A local average in the repulsive lattice gas on the edge-decorated diamond lattice

The infinite edge-decorated diamond lattice has sites A to F in each cell (x,y,z). The bonds are A–B, A–F(0,0,−1), B–C, B–D, B–E(−1,0,0), C–F(0,−1,0), D–F, E–F and their translates, where a bare letter means cell 0. Each site holds n = 0 or 1 particles. The Boltzmann weight has a factor (1/3)^(nᵢnⱼ) for each bond and 2^nᵢ for each site. Bound ⟨nᵢ⟩ on site E, averaged over the lattice's symmetries, in any periodic Gibbs state.

Bounds are rounded outwards (lower ones down, upper ones up), and the gaps between them come from the printed numbers.

Averaging over lattice symmetries keeps a state Gibbs. In a Gibbs state any finite set of free sites has Boltzmann probabilities given its boundary (the Dobrushin–Lanford–Ruelle equations), but the boundary's distribution is unknown. So any quantity's average lies between its least and greatest conditional mean, and terms that average to zero by symmetry may be added to it first. The tables give these conditional means, with one boundary state for each distinct row of means, and in each ⟨X⟩ is the wanted average.

Let site 0 = A be free, with the boundary 1 = B, 2 = F(0,0,−1). Take X = n₀.
boundary | odds 0:1 | X
00 | 1:2 | 2/3
01 | 3:2 | 2/5
11 | 9:2 | 2/11
X is least at 11, so ⟨X⟩ ≥ 2/11. X is greatest at 00, so ⟨X⟩ ≤ 2/3.

Let sites 0 = A and 1 = B be free, with the boundary 2 = F(0,0,−1), 3 = C, 4 = D, 5 = E(−1,0,0). Take X = n₀, Y = n₀n₂, V = (n₁n₃ + n₁n₄ + n₁n₅)/3 and W = (n₃ + n₄ + n₅)/3. By symmetry ⟨Y⟩ = ⟨V⟩ and ⟨X⟩ = ⟨W⟩.
boundary | odds 00:01:10:11 | X | Y | V | W | X + (40/39)(Y − V) + (3/16)(X − W) | X + (15/19)(Y − V) + (5/44)(X − W)
0000 | 3:6:6:4 | 10/19 | 0 | 0 | 0 | 0.625 | 245/418
0001 | 9:6:18:4 | 22/37 | 0 | 10/111 | 1/3 | 0.5512 | 0.553
0011 | 27:6:54:4 | 58/91 | 0 | 20/273 | 2/3 | 0.557 | 0.576
0111 | 81:6:162:4 | 166/253 | 0 | 10/253 | 1 | 0.5511 | 0.586
1000 | 9:18:6:4 | 10/37 | 10/37 | 0 | 0 | 0.598 | 0.514
1001 | 27:18:18:4 | 22/67 | 22/67 | 22/201 | 1/3 | 0.552 | 0.501
1011 | 81:18:54:4 | 58/157 | 58/157 | 44/471 | 2/3 | 0.597 | 0.554
1111 | 243:18:162:4 | 166/427 | 166/427 | 22/427 | 1 | 0.620 | 0.586
X + (40/39)(Y − V) + (3/16)(X − W) is least at 0111, so ⟨X⟩ ≥ 0.5511. X + (15/19)(Y − V) + (5/44)(X − W) is greatest at 0000, so ⟨X⟩ ≤ 245/418.

Let sites 0 = F(0,0,−1), 1 = A and 2 = B be free, with the boundary 3 = C(0,1,−1), 4 = D(0,0,−1), 5 = E(0,0,−1), 6 = C, 7 = D, 8 = E(−1,0,0). Take X = n₁, Y = (n₃ + n₄ + n₅ + n₆ + n₇ + n₈)/6, V = (n₁n₃ + n₁n₄ + n₁n₅ + n₁n₆ + n₁n₇ + n₁n₈)/6 and W = (n₃n₄ + n₃n₅ + n₄n₅ + n₆n₇ + n₆n₈ + n₇n₈)/6. By symmetry ⟨X⟩ = ⟨Y⟩ and ⟨V⟩ = ⟨W⟩.
boundary | X | Y | V | W | X + (17/36)(X − Y) − (9/38)(V − W) | X + (7/16)(X − Y) − (8/41)(V − W)
000000 | 50/131 | 0 | 0 | 0 | 1325/2358 | 0.549
000001 | 22/49 | 1/6 | 11/147 | 0 | 0.565 | 0.558
000011 | 290/587 | 1/3 | 0.165 | 1/6 | 0.570 | 0.565
000111 | 0.5146 | 1/2 | 0.2573 | 1/2 | 0.579 | 0.568
001001 | 242/467 | 1/3 | 0.173 | 0 | 0.565 | 0.565
001011 | 58/103 | 1/2 | 29/103 | 1/6 | 0.566 | 0.568
001111 | 0.5832 | 2/3 | 0.3888 | 1/2 | 0.570 | 0.5684
011011 | 0.607 | 2/3 | 0.405 | 1/3 | 0.562 | 0.567
011111 | 166/265 | 5/6 | 83/159 | 2/3 | 0.563 | 0.564
111111 | 0.6454 | 1 | 0.6454 | 1 | 0.562 | 0.559
X + (17/36)(X − Y) − (9/38)(V − W) is least at 000000, so ⟨X⟩ ≥ 1325/2358. X + (7/16)(X − Y) − (8/41)(V − W) is greatest at 001111, so ⟨X⟩ ≤ 0.5684.

Using every such identity gives a linear program for the boundary states' probabilities. Each row below adds one set of free sites, which replaces any that it contains. Gaps are relative to |⟨nᵢ⟩|, which is 0.566 at the last row's midpoint.
region added | unknowns | ⟨nᵢ⟩ ≥ | ⟨nᵢ⟩ ≤ | gap | time
each single site | 8 | 0.529 | 0.579 | 8.8% | 0.01 s
A, B | 8 | 0.560 | 0.572 | 2.1% | <0.01 s
A, B, C | 9 | 0.5626 | 0.5665 | 0.69% | <0.01 s
F(0,0,−1), A, B | 22 | 0.5626 | 0.5665 | 0.69% | 0.02 s
A, B, C, D | 21 | 0.5626 | 0.5665 | 0.69% | 0.02 s
E(−1,0,0), A, B, C, D | 18 | 0.5626 | 0.5665 | 0.69% | 0.02 s
E(−1,0,0), F(−1,0,0), A, B, C, D | 20 | 0.56529 | 0.56604 | 0.13% | 0.02 s
D(0,0,−1), F(0,0,−1), A(0,1,−1), B(0,1,−1), C(0,1,−1), D(0,1,−1), A | 44 | 0.56549 | 0.56582 | 0.058% | 0.07 s
D(0,0,−1), F(0,0,−1), E(−1,1,−1), A(0,1,−1), B(0,1,−1), C(0,1,−1), D(0,1,−1), A | 40 | 0.56555 | 0.56582 | 0.048% | 0.2 s
D(0,0,−1), E(0,0,−1), F(0,0,−1), E(−1,1,−1), A(0,1,−1), B(0,1,−1), C(0,1,−1), D(0,1,−1), A | 13 | 0.56555 | 0.56582 | 0.048% | 0.05 s

In row 9, the range is [0.4803, 0.5953] from one region and its own symmetries alone, [0.5652, 0.5661] with identities between single sites and [0.5655, 0.5659] with those between pairs. The largest shifts, in total variation, that each neighbour alone can cause in a site's distribution sum to as much as 4×4/15 ≈ 1.07, so Dobrushin's criterion does not apply. With the weight (1/3)^(nᵢnⱼ) changed to w^(nᵢnⱼ), row 9 gives [0.6009, 0.6020] at w = 1/8, [0.5854, 0.5863] at w = 1/5, [0.5617, 0.5618] at w = 1/2 and [0.5817, 0.5818] at w = 2/3.